Moment hierarchy for the spin-1 Heisenberg model on a bond-depleted body-centred cubic lattice, J = (1, 1, 1, 1)

Spins 1 sit on an infinite body-centred cubic lattice with 3/8 of its bonds removed. Its 3D cell has four sites (A1, A2, B1, B2), and A2(1,0,0) is A2 shifted by (1,0,0) cells. Each cell's ten bonds form four symmetry classes:
class 1, J₁ = 1: A1–A2(1,0,0), A1–A2(1,−1,0) (making chains)
class 2, J₂ = 1: A1–A2, A1–A2(0,−1,0) (making chains)
class 3, J₃ = 1: B1–B2, B1–B2(−1,0,0) (making chains)
class 4, J₄ = 1: A1–B1, A1–B2(−1,0,1), A2–B1(0,1,1), A2–B2 (making chains)
H = Σ J Sᵢ·Sⱼ counts each bond once, with ħ = 1. Bound the ground-state energy per site, e.

Bounds and proved ranges are rounded outwards (lower ends down, upper ends up), and a tiny safety margin can shift even round values. Gaps and percentages come from the printed numbers.

Let c₁, c₂, c₃, c₄ be the means of ⟨S·S⟩ over each class. Then e = 0.5 c₁ + 0.5 c₂ + 0.5 c₃ + c₄. Squares give a first bound. Their four-spin terms cancel by S×S = iS, and an unbonded pair is given its extreme S·S.
Let S be A1's spin, and L₁ the sum over A2(1,0,0), A2(1,−1,0), L₂ the sum over A2, A2(0,−1,0) and L₄ the sum over B1, B2(−1,0,1). For U = −6.39 S − 0.87 L₁ − 0.87 L₂ − L₄ + iS×(0.87 L₁ + 0.87 L₂ + L₄) and V = 6.39 + S·(0.87 L₁ + 0.87 L₂ + L₄),
  0 ≤ U†·U + V² = 122.4963 + 31.0851 S·L₁ + 31.0851 S·L₂ + 35.34 S·L₄ + 2.2707 L₁² + 4.5414 L₁·L₂ + 5.22 L₁·L₄ + 2.2707 L₂² + 5.22 L₂·L₄ + 3L₄².
On average S·L₁ = 2c₁, S·L₂ = 2c₂, S·L₄ = 2c₄, L₁² ≤ 6, L₁·L₂ ≤ 4, L₁·L₄ ≤ 4, L₂² ≤ 6, L₂·L₄ ≤ 4 and L₄² ≤ 6, so 62.1702 c₁ + 62.1702 c₂ + 70.68 c₄ ≥ −227.6703.
Let S be B1's spin, and L₃ the sum over B2, B2(−1,0,0) and L₄ the sum over A1, A2(0,−1,−1). For U = −4.62 S − L₃ − 0.84 L₄ + iS×(L₃ + 0.84 L₄) and V = 4.62 + S·(L₃ + 0.84 L₄),
  0 ≤ U†·U + V² = 64.0332 + 24.72 S·L₃ + 21.168 S·L₄ + 3L₃² + 5.04 L₃·L₄ + 2.1168 L₄².
On average S·L₃ = 2c₃, S·L₄ = 2c₄, L₃² ≤ 6, L₃·L₄ ≤ 4 and L₄² ≤ 6, so 49.44 c₃ + 42.336 c₄ ≥ −114.894.
Multiplying by 0.008042 and 0.01011 and adding gives e ≥ −2.99251 + R, with the remainder R = 0.00003 c₁ + 0.00003 c₂ + 0.00017 c₃ + 0.00358 c₄ (rounded away from zero). Since c₁ ≥ −2, c₂ ≥ −2, c₃ ≥ −2 and c₄ ≥ −2, R ≥ −0.00762. So e ≥ −3.0002.

Any state bounds e from above. These repeat a unit along the given cell vectors, perhaps with commuting or disjoint gates on top, so that interval arithmetic can evaluate them on the infinite lattice.
optimized unit | repeated by | e ≤
eight unentangled spins | (1,0,0) (1,−1,−2) (0,1,0) | −2.5 + 10⁻⁶
eight spins with 20 commuting gates exp(−iθSᶻSᶻ), one a bond, in local axes | (1,0,0) (1,−1,−2) (0,1,0) | −2.7580
two 10-site and two 2-site clusters | (2,−1,0) (1,1,0) (1,−1,−2) | −2.6412
two 8-site clusters joined by four 3-site and two 2-site gates | (2,0,0) (2,−1,−2) (0,1,0) | −2.7118

The matrix ⟨P†Q⟩ over any list of operators is positive semidefinite in every state. A ground state averaged over symmetries keeps its energy, so entries can be equated under translations and 4 point operations, and many vanish or coincide by spin symmetries and time reversal. Optimizing over the remaining entries, or moments, is a semidefinite program, whose dual certificate is verified in interval arithmetic. Lists are centred on A1 and B1, with 1 included, and reach is the sum of an operator's sites' distances from the centre, in bonds. For example, with A1, A2(1,0,0), A2 as sites 0 to 2, the matrix's real part, summed over components, includes
P \ Q | S₀ | S₁ | S₂ | iS₀×S₁ | iS₀×S₂
S₀ | 2 | c₁ | c₂ | −c₁ | −c₂
S₁ | c₁ | 2 | ⟨S₁·S₂⟩ | c₁ | 0
S₂ | c₂ | ⟨S₁·S₂⟩ | 2 | 0 | c₂
iS₀×S₁ | −c₁ | c₁ | 0 | 4 − c₁ − ⟨(S₀·S₁)²⟩ | 2⟨S₁·S₂⟩ − Re⟨(S₀·S₁)(S₀·S₂)⟩
iS₀×S₂ | −c₂ | 0 | c₂ | 2⟨S₁·S₂⟩ − Re⟨(S₀·S₁)(S₀·S₂)⟩ | 4 − c₂ − ⟨(S₀·S₂)²⟩

rung | operators added (how many at each centre) | moments | e ≥ | relative gap to −2.7580 | uncertified c₁, c₂, c₃, c₄ | seconds
1 | Sᵢ to reach 1 (7+5) | 15 | −5.0001 | 81% | −2.00, −2.00, −2.00, −2.00 | <0.1
2 | Sᵢ to reach 2 (27+19) | 91 | −5.0001 | 81% | −2.00, −2.00, −2.00, −2.00 | <0.1
3 | Sᵢ·Sⱼ on bonds to reach 1 (6+4) | 108 | −5.0001 | 81% | −2.00, −2.00, −2.00, −2.00 | <0.1
4 | Sᵢ×Sⱼ on bonds to reach 1 (6+4) | 108 | −2.9992 | 8.7% | −1.17, −1.16, −1.26, −1.21 | <0.1
5 | rank-2 SᵢSⱼ on bonds to reach 1 (6+4) | 108 | −2.9992 | 8.7% | −1.17, −1.16, −1.26, −1.21 | <0.1
6 | products of spins two steps apart to reach 2 (105+60) | 888 | −2.8858 | 4.6% | −1.11, −1.11, −1.24, −1.15 | 0.7
7 | three-spin products to reach 2 (60+24) | 1061 | −2.8804 | 4.4% | −1.10, −1.11, −1.24, −1.15 | 1
8 | Sᵢ to reach 3 (77+59); Sᵢ·Sⱼ on bonds to reach 3 (32+20); Sᵢ×Sⱼ on bonds to reach 3 (32+20); rank-2 SᵢSⱼ on bonds to reach 3 (32+20) | 3499 | −2.8392 | 2.9% | −1.09, −1.10, −1.21, −1.14 | 14
Rank 2 is the symmetric traceless part of the tensor product, and pairs two steps apart get all three products. Three-spin products live on connected triples, as Sᵢ(Sⱼ·Sₖ) and Sᵢ·(Sⱼ×Sₖ). The levels of a six-arm star require 2c₁ + 2c₂ + 2c₄ ≥ −7, but rungs 1, 2, 3, 4 and 5 have −12.00, −12.00, −12.00, −7.08 and −7.08. Rung 6 has −6.74.

Starting from rung 7's −2.8804, each group of operators is either dropped or extended by one shell, and the extensions' gains were used to choose rung 8:
operators | e ≥ if dropped | next reach (how many) | moments | e ≥ if extended
Sᵢ | −3.0136 | 3 (77+59) | 2731 | −2.8464
Sᵢ·Sⱼ on bonds | −2.8948 | 3 (32+20) | 1596 | −2.8800
Sᵢ×Sⱼ on bonds | −2.9303 | 3 (32+20) | 2102 | −2.8509
rank-2 SᵢSⱼ on bonds | −2.8804 | 3 (32+20) | 2579 | −2.8804
products of spins two steps apart | −2.9778 | not run | – | –
three-spin products | −2.8858 | not run | – | –
Dropping Sᵢ costs most, 0.1332 or 109% of that rung's gap. Of the extensions that were run, that of Sᵢ gains most, 0.034 or 28% of that rung's gap. Adding Sᵢ×Sⱼ on bonds gained 2.0009 at first, but only 0.0499 of that is lost by dropping them now.

Rung 8 raises the −3.0002 worked out above to −2.8392, with a separate certificate that isn't printed. So −2.8392 ≤ e ≤ −2.7580, which is 0.2580 to 0.3392 below the unentangled state's −2.5. Quantum Monte Carlo on 1152 sites at temperature 1/20 gives an uncertified −2.7937 ± 0.0006, 56% of the way from the lower bound to the upper. Minimizing and maximizing a mean under rung 7 and e ≤ −2.7580 bounds it too.
symmetry-averaged mean | rung 8, uncertified | best trial state | proved range
c₁ | −1.092 | −1.073 | −1.321 to −0.723
c₂ | −1.099 | −1.073 | −1.322 to −0.741
c₃ | −1.212 | −1.159 | not run
c₄ | −1.137 | −1.105 | −1.330 to −0.877
S·S on A1–B2 (2 steps) | 0.933 | not run | ≥ 0.683
S·S on A1–A1(1,0,0) (2 steps) | 0.922 | not run | ≥ 0.496
S·S on A1–B1(1,0,0) (3 steps) | −0.917 | not run | −1.316 to −0.320
S·S on A1–A1(0,0,1) (3 steps) | −0.917 | not run | not run
S·S on A1–A2(0,0,1) (4 steps) | 0.933 | not run | not run

At other values of the spin S, rung 7 and a state with commuting gates, its repeating unit and angles chosen afresh for each row, give these bounds, beside the rung's uncertified means, all divided by S²:
S | e/S² ≥ | e/S² ≤ | relative gap | c₁ | c₂ | c₃ | c₄ | S·S on A1–B2
1/2 | −3.3190 | −3.0398 | 9.2% | −1.22 | −1.23 | −1.52 | −1.33 | 0.88
3/2 | −2.7434 | −2.6693 | 2.8% | −1.07 | −1.07 | −1.15 | −1.10 | 0.96
2 | −2.6781 | −2.6260 | 2.0% | −1.05 | −1.05 | −1.11 | −1.07 | 0.97
5/2 | −2.6401 | −2.6003 | 1.5% | −1.04 | −1.04 | −1.09 | −1.06 | 0.98
3 | −2.6154 | −2.5833 | 1.2% | −1.03 | −1.03 | −1.07 | −1.05 | 0.98